Certified bond orders and spin densities of a C₁₂H₁₂ non-Kekulé diradical with one hexagon in the Hubbard model

The molecule is C₁₂H₁₂, with the SMILES [CH2]C=C(C=C)c1cccc([CH2])c1. Its 12 carbons, numbered in that order, have one π orbital each, and the 12 bonds are 1–2–3–4–5, 6–7–8–9–10–11, 3–6, 6–12 and 10–12. The Hamiltonian is H = −t Σ hᵢⱼ + U Σ nᵢ↑nᵢ↓, where hᵢⱼ = Σσ (c†ᵢσ cⱼσ + h.c.) hops along a bond. Here t = 1 and U = 3, so energies are in units of t.

Consider the lowest state of this finite lattice model with 12 π electrons and total spin S = Sᶻ = 1, or the equal mixture if there are several. We bound its expectation values of 12 local operators X, such as h₁₂, Sᶻ₁₁, n₁₁↑n₁₁↓ and S₁·S₂. A bond's order is ⟨hᵢⱼ⟩/2.

Bounds are rounded outwards (lower ones down, upper ones up, after a tiny safety margin that can shift even round values). Ratios and percentages come from the printed numbers.

The Hückel levels are ±2.274, ±1.820, ±1.232, ±1 (twice) and 0 (twice), so 12 free electrons leave an open shell, with two in the two orbitals at 0. A Lanczos vector of spin 1 over 627,264 determinants shows that the lowest triplet has ⟨H⟩ ≤ −8.1279, against −7.0336 for the best determinant found, a correlation energy of 1.0943. So that triplet's ⟨X⟩ lies between the least and greatest values over all moments that obey its ceiling on ⟨H⟩, make ⟨A†B⟩ a positive semidefinite matrix, and have ⟨A†Z⟩ = 0 for Z = Σnᵢ − 12 and the total Sᶻ − 1 and S⁺. They are also invariant under particle–hole conjugation and the symmetry (1↔5, 2↔4). A and B run over 1, cᵢσ, nᵢ, nᵢ↑nᵢ↓, cᵢ↑cᵢ↓ and the spins Sᵢ and the families below, together with adjoints, spin-rotated images and i ↔ j.

level | added | moments | ⟨H⟩ ≥ | room under the ceiling | room/correlation energy | seconds for all X
1 | nᵢ↓cᵢ↑ on the 12 atoms | 544 | −8.7984 | 0.6705 | 61% | 9.2
2 | Sᶻᵢcⱼ↑ + S⁻ᵢcⱼ↓ on the 12 bonds | 1083 | −8.4069 | 0.2790 | 25% | 33
3 | nᵢcⱼ↑ on the 12 bonds | 1885 | −8.3701 | 0.2422 | 22% | 170
4 | stationarity conditions, ⟨[H, A†B]⟩ = 0, true of any eigenstate, for A and B of the form cᵢ↑ or nᵢ↓cᵢ↑ | 2018 | −8.3670 | 0.2391 | 22% | 270

Each end of each interval on ⟨X⟩ has its own verified certificate.

X | free electrons | level 1 | level 2 | level 3 | level 4 | symmetry-averaged trial state
h₁₂ | 1.649 | [0.40, 1.87] | [0.78, 1.75] | [0.806, 1.719] | [0.924, 1.646] | 1.369
h₂₃ | 1.027 | [0.21, 1.38] | [0.45, 1.28] | [0.475, 1.257] | [0.584, 1.189] | 0.892
h₃₆ | 0.886 | [−0.21, 1.67] | [0.14, 1.44] | [0.189, 1.401] | [0.322, 1.264] | 0.797
h₆₇ | 1.122 | [−0.10, 1.79] | [0.31, 1.59] | [0.363, 1.550] | [0.476, 1.435] | 1.024
h₆,₁₂ | 1.237 | [−0.09, 1.81] | [0.34, 1.62] | [0.382, 1.583] | [0.496, 1.473] | 1.088
h₁₂ − h₃₆ | 0.763 | [−0.70, 1.68] | [−0.24, 1.29] | [−0.200, 1.231] | [0.022, 1.041] | 0.572
Sᶻ₁₀ | 0.000 | [−0.30, 0.40] | [−0.28, 0.25] | [−0.269, 0.220] | [−0.231, 0.142] | −0.092
Sᶻ₁₁ | 0.288 | [−0.31, 0.51] | [−0.09, 0.50] | [−0.048, 0.495] | [−0.001, 0.466] | 0.363
n₆↑n₆↓ | 0.250 | [0.02, 0.37] | [0.065, 0.263] | [0.070, 0.253] | [0.073, 0.250] | 0.161
n₁₁↑n₁₁↓ | 0.167 | [−0.01, 0.31] | [0.003, 0.196] | [0.004, 0.185] | [0.025, 0.155] | 0.070
S₁·S₂ | −0.255 | [−0.70, 0.70] | [−0.61, −0.18] | [−0.596, −0.203] | [−0.544, −0.220] | −0.446
S₃·S₆ | −0.074 | [−0.69, 0.69] | [−0.47, 0.13] | [−0.445, 0.109] | [−0.430, 0.102] | −0.138

Level 4 proves that bond 1–2 has a higher order than 3–6 and that the interaction lowers ⟨n₁₁↑n₁₁↓⟩. No level proves that the interaction lowers ⟨S₁·S₂⟩ or that the spin density on atom 10 is negative, as in the trial state. Subtracting level 4's intervals of h₁₂ and h₃₆ would give [−0.340, 1.324], 1.63 times as wide as bounding the difference itself. Stationarity narrows the intervals by 3% for n₆↑n₆↓ up to 29% for h₁₂ − h₃₆.

A worse trial state raises the ceiling. At level 3 the interval for h₃₆ then grows like this:

ceiling raised by | room | interval | width/√room
0 | 0.2422 | [0.189, 1.401] | 2.5
0.2 | 0.4422 | [−0.033, 1.571] | 2.4
0.7 | 0.9422 | [−0.423, 1.809] | 2.3
4 | 4.2422 | [−1.742, 2.001] | 1.8

From the first row to the third, the width goes as the room to the power 0.45, near the ½ expected if the least energy at fixed ⟨X⟩ is quadratic in ⟨X⟩.